What spin conditions add to a lower bound

Example 1: sulfur dioxide, in 6-31G

Sulfur dioxide (O₂S, SMILES O=S=O, with its heavy atoms numbered from the left). Its nuclei are fixed at these points, in Å:
O1 0 −1.219 0.378
S 0 0 −0.378
O3 0 1.219 0.378
We keep 18 electrons in 24 localized RHF/6-31G orbitals, and freeze 14 core electrons. Filled in Hartree–Fock: 1 = sp(O1), 2 = p(O1), 3 = σ(O1–S), 4 = πx(O1–S), 5 = sp(S), 6 = σ(S–O3), 7 = πx(S–O3), 8 = sp(O3), 9 = p(O3). Empty: 10 = σ*(O1–S), 11 = πx*(O1–S–O3), 12 = σ*(S–O3). Outer (empty, and beyond the valence shells): 13–16 = s, px, py, pz on O1; 17–20 = s, px, py, pz on S; 21–24 = s, px, py, pz on O3.

H is the Hamiltonian in these orbitals, defined by its integrals rounded to doubles, and E(singlet), E(triplet) and E(quintet) are its lowest energies at those spins, in this finite basis and not the continuum. Energies are in millihartree, measured from the Hartree–Fock energy, rounded to −546.90643 hartree. Hartree–Fock means the solution that our iterations reach, which need not be the lowest. Bounds are proved, rounding errors included, and other numbers are only computed. The bounds are rounded outwards, and the windows between them come from the printed numbers. A solve can stop short of its optimum, usually by under 0.1 millihartree, so two solves of the same program can differ slightly.

A lower bound L comes from a semidefinite program that writes H − L as a sum of squares, plus terms that vanish at this electron number and spin. The P, Q and G conditions supply the squares O†O in which O is a sum of terms a_p a_q (P), of terms a†_p a†_q (Q), or of terms a†_p a_q and a constant (G). The T2′ condition supplies (C + u)†(C + u) + (C + v)(C + v)†, whose three-body parts cancel. Here C is a sum of cubic terms a†_p a_q a_r, and u and v are sums of single annihilators. The T1 condition supplies C†C + CC† with C a sum of terms a_p a_q a_r. The dual program minimizes the energy over one- and two-electron density matrices that give the vanishing terms a zero mean and no allowed square a negative one. No real state need have these relaxed density matrices.

Upper bounds come from selected-CI trial states of up to about a million determinants. For each state we try two or more choices of orbitals and starting point, suggested by a rough solve at its spin with the part of T2′ defined below, and keep the most promising. The number in brackets after each upper bound is the state's second-order perturbation correction, which estimates how far the bound is from the truth, unless the search has missed a lower state. Where a second-order correction has too many terms to sum, we estimate it from a random sample of them. After the rough solve, each solve starts near the trial state's density matrices or from an earlier solution, so a relaxed value that hardly affects the lower bound can stay too close to the trial state's.

The vanishing terms have the form X Y, where Y annihilates the state and X is any one-electron operator or constant. Y = N̂ − N is always available. What else we may use depends on which state of total spin S we choose to describe.
- None of them. We average over a spin multiplet and say nothing of its S. The density matrices are then spin-symmetric, which makes the program small, but the bound holds for all spins at once.
- Singlet. We also use Y = S₊, S₋ and S_z, at no extra cost.
- S_z. We take a state with S_z = S and use Y = N̂↑ − N↑ and N̂↓ − N↓. That takes about three times as many variables, and the bound holds for every spin from S up.
- Mean of S². We average over the multiplet, and use Y = Ŝ² − S(S + 1) with a constant X, which keeps the program small.
- Highest weight. We take the state with S_z = S, and use Y = S₊ as well.
Below, T2′ means its doublet part, in which C has spin ½, for a singlet or an average, and otherwise its terms that change S_z by ½. All cubic conditions means T1 and the whole of T2′. Where the relaxed occupations differ greatly from the trial state's, either the search for a trial state has missed a lower state, or the conditions don't fix the occupations, as often happens when several states have similar energies.

To gauge the correlation, we look at some of the strongest pair excitations, which move both electrons of a filled orbital i to an empty one a. Each couples to Hartree–Fock by K = (ia|ia) and lies Δ above it, so mixing in that one alone changes the energy by Δ/2 − √(Δ²/4 + K²).
Pair excitations: πx(O1–S) → πx*(O1–S–O3) has K = 125 and Δ = 785, which give −19.4; σ(O1–S) → σ*(O1–S) has K = 148 and Δ = 2347, which give −9.3; p(O1) → outer pz(O1) has K = 113 and Δ = 2697, which give −4.7.

The singlet, with S(S + 1) = 0, has E(singlet) ≤ −354.96 (−4.3).
spin condition | squares | relaxed ⟨Ŝ²⟩ | E(singlet) ≥ | window
none | P, Q and G | 0.04 | −448.22 | 93.26
none | with T2′ | 0.01 | −362.73 | 7.77
none | with all cubic conditions | 0.01 | −362.73 | 7.77
singlet | P, Q and G | 0.00 | −447.34 | 92.38
singlet | with T2′ | 0.00 | −362.71 | 7.75
Some orbitals' occupations, with the singlet condition:
orbital | trial state | relaxed, with P, Q and G | relaxed, with T2′
πx(O1–S) | 1.92 | 1.89 | 1.91
πx(S–O3) | 1.92 | 1.89 | 1.91
σ*(O1–S) | 0.05 | 0.07 | 0.06
πx*(O1–S–O3) | 0.15 | 0.21 | 0.16

The triplet, with S(S + 1) = 2, has E(triplet) ≤ −246.98 (−6.8).
spin condition | squares | relaxed ⟨Ŝ²⟩ | E(triplet) ≥ | window
S_z | P, Q and G | 2.03 | −342.63 | 95.65
S_z | with T2′ | 2.02 | −256.47 | 9.49
mean of S² | P, Q and G | 2.00 | −396.11 | 149.13
mean of S² | with T2′ | 2.00 | −287.25 | 40.27
mean of S² | with all cubic conditions | 2.00 | −281.17 | 34.19
highest weight | P, Q and G | 2.00 | −341.78 | 94.80
highest weight | with T2′ | 2.00 | −256.32 | 9.34
Some orbitals' occupations and spin densities n↑ − n↓, with the highest-weight condition:
orbital | trial state | relaxed, with P, Q and G | relaxed, with T2′
p(O1) | 1.66, 0.31 | 1.68, 0.26 | 1.65, 0.31
πx(O1–S) | 1.96, 0.02 | 1.86, 0.11 | 1.95, 0.03
sp(S) | 1.76, 0.22 | 1.80, 0.16 | 1.76, 0.22
πx(S–O3) | 1.96, 0.02 | 1.86, 0.11 | 1.95, 0.03
p(O3) | 1.66, 0.31 | 1.68, 0.26 | 1.65, 0.31
πx*(O1–S–O3) | 1.04, 0.94 | 1.02, 0.91 | 1.04, 0.93

The quintet, with S(S + 1) = 6, has E(quintet) ≤ 62.72 (−5.6).
spin condition | squares | relaxed ⟨Ŝ²⟩ | E(quintet) ≥ | window
S_z | P, Q and G | 6.02 | −42.33 | 105.05
S_z | with T2′ | 6.03 | 52.87 | 9.85
mean of S² | P, Q and G | 6.00 | −205.77 | 268.49
mean of S² | with T2′ | 6.00 | −62.98 | 125.70
mean of S² | with all cubic conditions | 6.00 | −50.38 | 113.10
highest weight | P, Q and G | 6.00 | −41.66 | 104.38
highest weight | with T2′ | 6.00 | 53.00 | 9.72
Some orbitals' occupations and spin densities n↑ − n↓, with the highest-weight condition:
orbital | trial state | relaxed, with P, Q and G | relaxed, with T2′
p(O1) | 1.17, 0.81 | 1.41, 0.55 | 1.19, 0.79
πx(O1–S) | 1.96, 0.02 | 1.74, 0.24 | 1.95, 0.04
sp(S) | 1.78, 0.20 | 1.72, 0.25 | 1.77, 0.21
πx(S–O3) | 1.96, 0.02 | 1.74, 0.24 | 1.95, 0.04
p(O3) | 1.17, 0.81 | 1.41, 0.55 | 1.19, 0.79
σ*(O1–S) | 0.43, 0.41 | 0.44, 0.40 | 0.44, 0.41
πx*(O1–S–O3) | 1.03, 0.94 | 1.02, 0.94 | 1.04, 0.94
σ*(S–O3) | 0.44, 0.42 | 0.44, 0.40 | 0.44, 0.42

The best bounds in each spin's table give 98.64 ≤ E(triplet) − E(singlet) ≤ 115.73 and 299.98 ≤ E(quintet) − E(triplet) ≤ 319.04. So the singlet is the lowest of these. The triplet's bound with the S_z condition, −256.47, covers every higher spin too, so the ground state of H is a singlet.

Example 2: sulfur dioxide with its O1–S and S–O3 bonds stretched to 1.65 Å, in 6-31G

The definitions and methods carry over from above, with every symbol now referring to this example.

Sulfur dioxide (O₂S, SMILES O=S=O, with its heavy atoms numbered from the left), with its O1–S and S–O3 bonds stretched from 1.43 to 1.65 Å. Its nuclei are fixed at these points, in Å:
O1 0 −1.402 0.435
S 0 0 −0.435
O3 0 1.402 0.435
We keep 18 electrons in 24 localized RHF/6-31G orbitals, and freeze 14 core electrons. Filled in Hartree–Fock: 1 = s(O1), 2 = p(O1), 3 = σ(O1–S), 4 = πx(O1–S), 5 = sp(S), 6 = σ(S–O3), 7 = πx(S–O3), 8 = s(O3), 9 = p(O3). Empty: 10 = σ*(O1–S), 11 = πx*(O1–S–O3), 12 = σ*(S–O3). Outer (empty, and beyond the valence shells): 13–16 = s, px, py, pz on O1; 17–20 = s, px, py, pz on S; 21–24 = s, px, py, pz on O3.

Energies are in millihartree, measured from the Hartree–Fock energy, rounded to −546.92421 hartree.

Pair excitations: πx(S–O3) → πx*(O1–S–O3) has K = 128 and Δ = 588, which give −26.7; σ(S–O3) → σ*(S–O3) has K = 160 and Δ = 1497, which give −16.9; p(O1) → outer pz(O1) has K = 119 and Δ = 2635, which give −5.4.

The singlet, with S(S + 1) = 0, has E(singlet) ≤ −414.18 (−6.7).
spin condition | squares | relaxed ⟨Ŝ²⟩ | E(singlet) ≥ | window
none | P, Q and G | 0.11 | −519.73 | 105.55
none | with T2′ | 0.04 | −427.03 | 12.85
none | with all cubic conditions | 0.00 | −426.54 | 12.36
singlet | P, Q and G | 0.00 | −518.23 | 104.05
singlet | with T2′ | 0.00 | −426.97 | 12.79
Some orbitals' occupations, with the singlet condition:
orbital | trial state | relaxed, with P, Q and G | relaxed, with T2′
πx(O1–S) | 1.85 | 1.82 | 1.83
πx(S–O3) | 1.85 | 1.82 | 1.83
σ*(O1–S) | 0.10 | 0.14 | 0.11
πx*(O1–S–O3) | 0.28 | 0.38 | 0.32

The triplet, with S(S + 1) = 2, has E(triplet) ≤ −354.74 (−6.7).
spin condition | squares | relaxed ⟨Ŝ²⟩ | E(triplet) ≥ | window
S_z | P, Q and G | 2.05 | −460.71 | 105.97
S_z | with T2′ | 2.08 | −367.33 | 12.59
mean of S² | P, Q and G | 2.00 | −493.82 | 139.08
mean of S² | with T2′ | 2.00 | −391.56 | 36.82
mean of S² | with all cubic conditions | 2.00 | −387.42 | 32.68
highest weight | P, Q and G | 2.00 | −459.62 | 104.88
highest weight | with T2′ | 2.00 | −366.99 | 12.25
Some orbitals' occupations and spin densities n↑ − n↓, with the highest-weight condition:
orbital | trial state | relaxed, with P, Q and G | relaxed, with T2′
p(O1) | 1.96, 0.00 | 1.70, 0.22 | 1.83, 0.12
πx(O1–S) | 1.47, 0.51 | 1.73, 0.23 | 1.61, 0.37
πx(S–O3) | 1.47, 0.51 | 1.73, 0.23 | 1.61, 0.37
p(O3) | 1.96, 0.00 | 1.70, 0.22 | 1.83, 0.12
σ*(O1–S) | 0.10, 0.01 | 0.14, 0.04 | 0.11, 0.02
πx*(O1–S–O3) | 1.04, 0.94 | 1.04, 0.88 | 1.05, 0.92

The quintet, with S(S + 1) = 6, has E(quintet) ≤ −174.23 (−9.0).
spin condition | squares | relaxed ⟨Ŝ²⟩ | E(quintet) ≥ | window
S_z | P, Q and G | 6.04 | −279.24 | 105.01
S_z | with T2′ | 6.06 | −188.22 | 13.99
mean of S² | P, Q and G | 6.00 | −370.79 | 196.56
mean of S² | with T2′ | 6.00 | −250.12 | 75.89
mean of S² | with all cubic conditions | 6.00 | −242.50 | 68.27
highest weight | P, Q and G | 6.00 | −278.35 | 104.12
highest weight | with T2′ | 6.00 | −188.00 | 13.77
Some orbitals' occupations and spin densities n↑ − n↓, with the highest-weight condition:
orbital | trial state | relaxed, with P, Q and G | relaxed, with T2′
p(O1) | 1.10, 0.88 | 1.38, 0.58 | 1.16, 0.82
πx(O1–S) | 1.95, 0.03 | 1.68, 0.29 | 1.90, 0.08
sp(S) | 1.89, 0.10 | 1.85, 0.12 | 1.88, 0.10
πx(S–O3) | 1.95, 0.03 | 1.68, 0.29 | 1.90, 0.08
p(O3) | 1.10, 0.88 | 1.38, 0.58 | 1.16, 0.82
σ*(O1–S) | 0.53, 0.49 | 0.55, 0.47 | 0.53, 0.48
πx*(O1–S–O3) | 1.05, 0.93 | 1.03, 0.93 | 1.05, 0.92
σ*(S–O3) | 0.52, 0.48 | 0.55, 0.47 | 0.53, 0.48

The best bounds in each spin's table give 47.19 ≤ E(triplet) − E(singlet) ≤ 71.80 and 166.74 ≤ E(quintet) − E(triplet) ≤ 192.76. So the singlet is the lowest of these. The triplet's bound with the S_z condition, −367.33, covers every higher spin too, so the ground state of H is a singlet.

Example 3: the hydroperoxide ion, in 6-31G

The definitions and methods carry over from above, with every symbol now referring to this example.

The hydroperoxide ion (HO₂⁻, SMILES O[O-], with its heavy atoms numbered from the left). Its nuclei are fixed at these points, in Å:
O1 0.119 0.667 0
O2 −0.018 −0.783 0
H −0.807 0.93 0
We keep 14 electrons in 18 localized RHF/6-31G orbitals, and freeze 4 core electrons. Filled in Hartree–Fock: 1 = sp(O1), 2 = pz(O1), 3 = σ(O1–O2), 4 = σ(O1–H), 5 = s(O2), 6 = p(O2), 7 = pz(O2). Empty: 8 = σ*(O1–O2), 9 = σ*(O1–H). Outer (empty, and beyond the valence shells): 10–13 = s, px, py, pz on O1; 14–17 = s, px, py, pz on O2; 18 = s on H.

Energies are in millihartree, measured from the Hartree–Fock energy, rounded to −150.09137 hartree.

Pair excitations: σ(O1–O2) → σ*(O1–O2) has K = 204 and Δ = 1574, which give −26.0; σ(O1–H) → σ*(O1–H) has K = 187 and Δ = 1980, which give −17.5; pz(O2) → outer pz(O2) has K = 159 and Δ = 2411, which give −10.4.

The singlet, with S(S + 1) = 0, has E(singlet) ≤ −255.79 (−0.14).
spin condition | squares | relaxed ⟨Ŝ²⟩ | E(singlet) ≥ | window
none | P, Q and G | 0.04 | −305.91 | 50.12
none | with T2′ | 0.01 | −257.31 | 1.52
none | with all cubic conditions | 0.01 | −257.31 | 1.52
singlet | P, Q and G | 0.00 | −304.98 | 49.19
singlet | with T2′ | 0.00 | −257.30 | 1.51
Some orbitals' occupations, with the singlet condition:
orbital | trial state | relaxed, with P, Q and G | relaxed, with T2′
σ(O1–O2) | 1.94 | 1.93 | 1.94
pz(O2) | 1.98 | 1.95 | 1.98
σ*(O1–O2) | 0.07 | 0.09 | 0.07
σ*(O1–H) | 0.03 | 0.05 | 0.03

The triplet, with S(S + 1) = 2, has E(triplet) ≤ −125.64 (−0.57).
spin condition | squares | relaxed ⟨Ŝ²⟩ | E(triplet) ≥ | window
S_z | P, Q and G | 2.04 | −186.86 | 61.22
S_z | with T2′ | 2.02 | −128.39 | 2.75
mean of S² | P, Q and G | 2.00 | −243.19 | 117.55
mean of S² | with T2′ | 2.00 | −168.66 | 43.02
mean of S² | with all cubic conditions | 2.00 | −164.12 | 38.48
highest weight | P, Q and G | 2.00 | −185.89 | 60.25
highest weight | with T2′ | 2.00 | −128.22 | 2.58
Some orbitals' occupations and spin densities n↑ − n↓, with the highest-weight condition:
orbital | trial state | relaxed, with P, Q and G | relaxed, with T2′
pz(O1) | 1.76, 0.22 | 1.73, 0.24 | 1.75, 0.23
p(O2) | 1.98, 0.00 | 1.84, 0.13 | 1.98, 0.00
pz(O2) | 1.21, 0.77 | 1.37, 0.60 | 1.22, 0.76
σ*(O1–O2) | 0.72, 0.64 | 0.64, 0.53 | 0.72, 0.64
σ*(O1–H) | 0.26, 0.23 | 0.35, 0.30 | 0.27, 0.23
outer s(H) | 0.08, 0.08 | 0.11, 0.11 | 0.09, 0.08

The quintet, with S(S + 1) = 6, has E(quintet) ≤ 64.87 (−0.81).
spin condition | squares | relaxed ⟨Ŝ²⟩ | E(quintet) ≥ | window
S_z | P, Q and G | 6.01 | 18.51 | 46.36
S_z | with T2′ | 6.01 | 62.65 | 2.22
mean of S² | P, Q and G | 6.00 | −39.19 | 104.06
mean of S² | with T2′ | 6.00 | 42.66 | 22.21
mean of S² | with all cubic conditions | 6.00 | 47.39 | 17.48
highest weight | P, Q and G | 6.00 | 19.15 | 45.72
highest weight | with T2′ | 6.00 | 62.71 | 2.16
Some orbitals' occupations and spin densities n↑ − n↓, with the highest-weight condition:
orbital | trial state | relaxed, with P, Q and G | relaxed, with T2′
sp(O1) | 1.90, 0.09 | 1.88, 0.10 | 1.90, 0.09
pz(O1) | 1.38, 0.60 | 1.40, 0.58 | 1.38, 0.60
σ(O1–H) | 1.92, 0.06 | 1.91, 0.07 | 1.92, 0.06
p(O2) | 1.13, 0.85 | 1.16, 0.81 | 1.13, 0.85
pz(O2) | 1.59, 0.39 | 1.56, 0.42 | 1.59, 0.39
σ*(O1–O2) | 1.04, 0.92 | 1.04, 0.91 | 1.04, 0.92
σ*(O1–H) | 0.75, 0.73 | 0.75, 0.72 | 0.75, 0.73
outer s(H) | 0.24, 0.24 | 0.24, 0.24 | 0.24, 0.24

The best bounds in each spin's table give 127.57 ≤ E(triplet) − E(singlet) ≤ 131.66 and 188.35 ≤ E(quintet) − E(triplet) ≤ 193.09. So the singlet is the lowest of these. The triplet's bound with the S_z condition, −128.39, covers every higher spin too, so the ground state of H is a singlet.

Example 4: the nitronium ion with its N–O3 bond stretched to 1.40 Å, in 6-31G

The definitions and methods carry over from above, with every symbol now referring to this example.

The nitronium ion (NO₂⁺, SMILES O=[N+]=O, with its heavy atoms numbered from the left), with its N–O3 bond stretched from 1.09 to 1.40 Å. Its nuclei are fixed at these points, in Å:
O1 0 0 1.198
N 0 0 0.108
O3 0 0 −1.292
We keep 16 electrons in 24 localized RHF/6-31G orbitals, and freeze 6 core electrons. Filled in Hartree–Fock: 1 = sp(O1), 2 = σ(O1–N), 3 = πx(O1–N), 4 = πy(O1–N), 5 = σ(N–O3), 6 = s(O3), 7 = px(O3), 8 = py(O3). Empty: 9 = σ*(O1–N), 10 = πx*(O1–N–O3), 11 = πy*(O1–N–O3), 12 = σ*(N–O3). Outer (empty, and beyond the valence shells): 13–16 = s, px, py, pz on O1; 17–20 = s, px, py, pz on N; 21–24 = s, px, py, pz on O3.

Energies are in millihartree, measured from the Hartree–Fock energy, rounded to −203.45433 hartree.

Pair excitations: πx(O1–N) → πx*(O1–N–O3) has K = 177 and Δ = 997, which give −30.5; σ(N–O3) → σ*(N–O3) has K = 151 and Δ = 2190, which give −10.4; py(O3) → πy*(O1–N–O3) has K = 94 and Δ = 1080, which give −8.1.

The singlet, with S(S + 1) = 0, has E(singlet) ≤ −445.72 (−2.9).
spin condition | squares | relaxed ⟨Ŝ²⟩ | E(singlet) ≥ | window
none | P, Q and G | 0.08 | −557.78 | 112.06
none | with T2′ | 0.00 | −455.62 | 9.90
none | with all cubic conditions | 0.00 | −455.22 | 9.50
singlet | P, Q and G | 0.00 | −556.00 | 110.28
singlet | with T2′ | 0.00 | −455.61 | 9.89
Some orbitals' occupations, with the singlet condition:
orbital | trial state | relaxed, with P, Q and G | relaxed, with T2′
px(O3) | 1.89 | 1.83 | 1.88
py(O3) | 1.89 | 1.83 | 1.88
πx*(O1–N–O3) | 0.16 | 0.20 | 0.18
πy*(O1–N–O3) | 0.16 | 0.20 | 0.18

The triplet, with S(S + 1) = 2, has E(triplet) ≤ −304.43 (−4.8).
spin condition | squares | relaxed ⟨Ŝ²⟩ | E(triplet) ≥ | window
S_z | P, Q and G | 2.09 | −441.67 | 137.24
S_z | with T2′ | 2.15 | −321.73 | 17.30
mean of S² | P, Q and G | 2.00 | −521.42 | 216.99
mean of S² | with T2′ | 2.00 | −402.54 | 98.11
mean of S² | with all cubic conditions | 2.00 | −396.78 | 92.35
highest weight | P, Q and G | 2.00 | −440.03 | 135.60
highest weight | with T2′ | 2.00 | −320.84 | 16.41
Some orbitals' occupations and spin densities n↑ − n↓, with the highest-weight condition:
orbital | trial state | relaxed, with P, Q and G | relaxed, with T2′
πx(O1–N) | 1.90, 0.04 | 1.87, 0.06 | 1.89, 0.05
px(O3) | 1.58, 0.38 | 1.49, 0.44 | 1.49, 0.45
py(O3) | 1.45, 0.52 | 1.49, 0.44 | 1.51, 0.44
πx*(O1–N–O3) | 0.49, 0.40 | 0.44, 0.32 | 0.51, 0.41
πy*(O1–N–O3) | 0.63, 0.55 | 0.44, 0.32 | 0.49, 0.39
σ*(N–O3) | 0.13, 0.00 | 0.40, 0.27 | 0.27, 0.15

The quintet, with S(S + 1) = 6, has E(quintet) ≤ −155.30 (−3.4).
spin condition | squares | relaxed ⟨Ŝ²⟩ | E(quintet) ≥ | window
S_z | P, Q and G | 6.13 | −255.91 | 100.61
S_z | with T2′ | 6.06 | −164.94 | 9.64
mean of S² | P, Q and G | 6.00 | −373.59 | 218.29
mean of S² | with T2′ | 6.00 | −237.70 | 82.40
mean of S² | with all cubic conditions | 6.00 | −221.93 | 66.63
highest weight | P, Q and G | 6.00 | −254.04 | 98.74
highest weight | with T2′ | 6.00 | −164.58 | 9.28
Some orbitals' occupations and spin densities n↑ − n↓, with the highest-weight condition:
orbital | trial state | relaxed, with P, Q and G | relaxed, with T2′
πx(O1–N) | 1.85, 0.05 | 1.81, 0.14 | 1.86, 0.08
πy(O1–N) | 1.90, 0.09 | 1.81, 0.14 | 1.86, 0.08
px(O3) | 1.02, 0.88 | 1.10, 0.84 | 1.05, 0.89
py(O3) | 1.06, 0.92 | 1.10, 0.84 | 1.05, 0.89
σ*(O1–N) | 0.08, 0.06 | 0.09, 0.06 | 0.08, 0.06
πx*(O1–N–O3) | 0.13, 0.07 | 0.60, 0.54 | 0.56, 0.51
πy*(O1–N–O3) | 1.00, 0.96 | 0.61, 0.54 | 0.58, 0.53
σ*(N–O3) | 0.97, 0.84 | 0.90, 0.75 | 0.96, 0.83

The best bounds in each spin's table give 124.88 ≤ E(triplet) − E(singlet) ≤ 150.79 and 139.85 ≤ E(quintet) − E(triplet) ≤ 165.54. So the singlet is the lowest of these. The triplet's bound with the S_z condition, −321.73, covers every higher spin too, so the ground state of H is a singlet.

Example 5: the thiocyanate ion, in 6-31G

The definitions and methods carry over from above, with every symbol now referring to this example.

The thiocyanate ion (CNS⁻, SMILES N#C[S-]). Its nuclei are fixed at these points, in Å:
N 0 0 1.777
C 0 0 0.613
S 0 0 −1.007
We keep 16 electrons in 24 localized RHF/6-31G orbitals, and freeze 14 core electrons. Filled in Hartree–Fock: 1 = sp(N), 2 = σ(N–C), 3 = πx(N–C), 4 = πy(N–C), 5 = σ(C–S), 6 = s(S), 7 = px(S), 8 = py(S). Empty: 9 = σ*(N–C), 10 = πx*(N–C), 11 = πy*(N–C), 12 = σ*(C–S). Outer (empty, and beyond the valence shells): 13–16 = s, px, py, pz on N; 17–20 = s, px, py, pz on C; 21–24 = s, px, py, pz on S.

Energies are in millihartree, measured from the Hartree–Fock energy, rounded to −489.79458 hartree.

Pair excitations: πx(N–C) → πx*(N–C) has K = 148 and Δ = 888, which give −24.0; σ(C–S) → σ*(C–S) has K = 126 and Δ = 1885, which give −8.4; σ(N–C) → σ*(N–C) has K = 155 and Δ = 3383, which give −7.1.

The singlet, with S(S + 1) = 0, has E(singlet) ≤ −266.18 (−1.3).
spin condition | squares | relaxed ⟨Ŝ²⟩ | E(singlet) ≥ | window
none | P, Q and G | 0.02 | −346.13 | 79.95
none | with T2′ | 0.00 | −270.31 | 4.13
none | with all cubic conditions | 0.00 | −270.31 | 4.13
singlet | P, Q and G | 0.00 | −345.87 | 79.69
singlet | with T2′ | 0.00 | −270.31 | 4.13
Some orbitals' occupations, with the singlet condition:
orbital | trial state | relaxed, with P, Q and G | relaxed, with T2′
πx(N–C) | 1.93 | 1.91 | 1.93
πy(N–C) | 1.93 | 1.91 | 1.93
πx*(N–C) | 0.08 | 0.09 | 0.08
πy*(N–C) | 0.08 | 0.09 | 0.08

The triplet, with S(S + 1) = 2, has E(triplet) ≤ −38.82 (−3.9).
spin condition | squares | relaxed ⟨Ŝ²⟩ | E(triplet) ≥ | window
S_z | P, Q and G | 2.03 | −147.32 | 108.50
S_z | with T2′ | 2.03 | −48.35 | 9.53
mean of S² | P, Q and G | 2.00 | −294.43 | 255.61
mean of S² | with T2′ | 2.00 | −195.16 | 156.34
mean of S² | with all cubic conditions | 2.00 | −190.45 | 151.63
highest weight | P, Q and G | 2.00 | −146.54 | 107.72
highest weight | with T2′ | 2.00 | −48.22 | 9.40
Some orbitals' occupations and spin densities n↑ − n↓, with the highest-weight condition:
orbital | trial state | relaxed, with P, Q and G | relaxed, with T2′
πx(N–C) | 1.66, 0.29 | 1.69, 0.25 | 1.67, 0.28
πy(N–C) | 1.66, 0.29 | 1.69, 0.25 | 1.67, 0.28
px(S) | 1.77, 0.21 | 1.72, 0.24 | 1.76, 0.21
py(S) | 1.77, 0.21 | 1.72, 0.25 | 1.76, 0.21
πx*(N–C) | 0.51, 0.47 | 0.47, 0.40 | 0.51, 0.46
πy*(N–C) | 0.51, 0.46 | 0.47, 0.40 | 0.52, 0.46

The quintet, with S(S + 1) = 6, has E(quintet) ≤ 195.69 (−2.9).
spin condition | squares | relaxed ⟨Ŝ²⟩ | E(quintet) ≥ | window
S_z | P, Q and G | 6.05 | 106.36 | 89.33
S_z | with T2′ | 6.03 | 189.27 | 6.42
mean of S² | P, Q and G | 6.00 | −126.57 | 322.26
mean of S² | with T2′ | 6.00 | −0.67 | 196.36
mean of S² | with all cubic conditions | 6.00 | 10.25 | 185.44
highest weight | P, Q and G | 6.00 | 107.30 | 88.39
highest weight | with T2′ | 6.00 | 189.40 | 6.29
Some orbitals' occupations and spin densities n↑ − n↓, with the highest-weight condition:
orbital | trial state | relaxed, with P, Q and G | relaxed, with T2′
πx(N–C) | 1.34, 0.64 | 1.45, 0.52 | 1.35, 0.63
πy(N–C) | 1.34, 0.64 | 1.45, 0.52 | 1.35, 0.63
px(S) | 1.63, 0.35 | 1.51, 0.46 | 1.62, 0.36
py(S) | 1.63, 0.35 | 1.51, 0.46 | 1.62, 0.36
πx*(N–C) | 0.95, 0.93 | 0.78, 0.74 | 0.94, 0.91
πy*(N–C) | 0.95, 0.93 | 0.78, 0.74 | 0.94, 0.91
σ*(C–S) | 0.06, 0.00 | 0.32, 0.25 | 0.08, 0.02
outer pz(S) | 0.01, 0.00 | 0.06, 0.05 | 0.01, 0.00

The best bounds in each spin's table give 217.96 ≤ E(triplet) − E(singlet) ≤ 231.49 and 228.22 ≤ E(quintet) − E(triplet) ≤ 243.91. So the singlet is the lowest of these. The triplet's bound with the S_z condition, −48.35, covers every higher spin too, so the ground state of H is a singlet.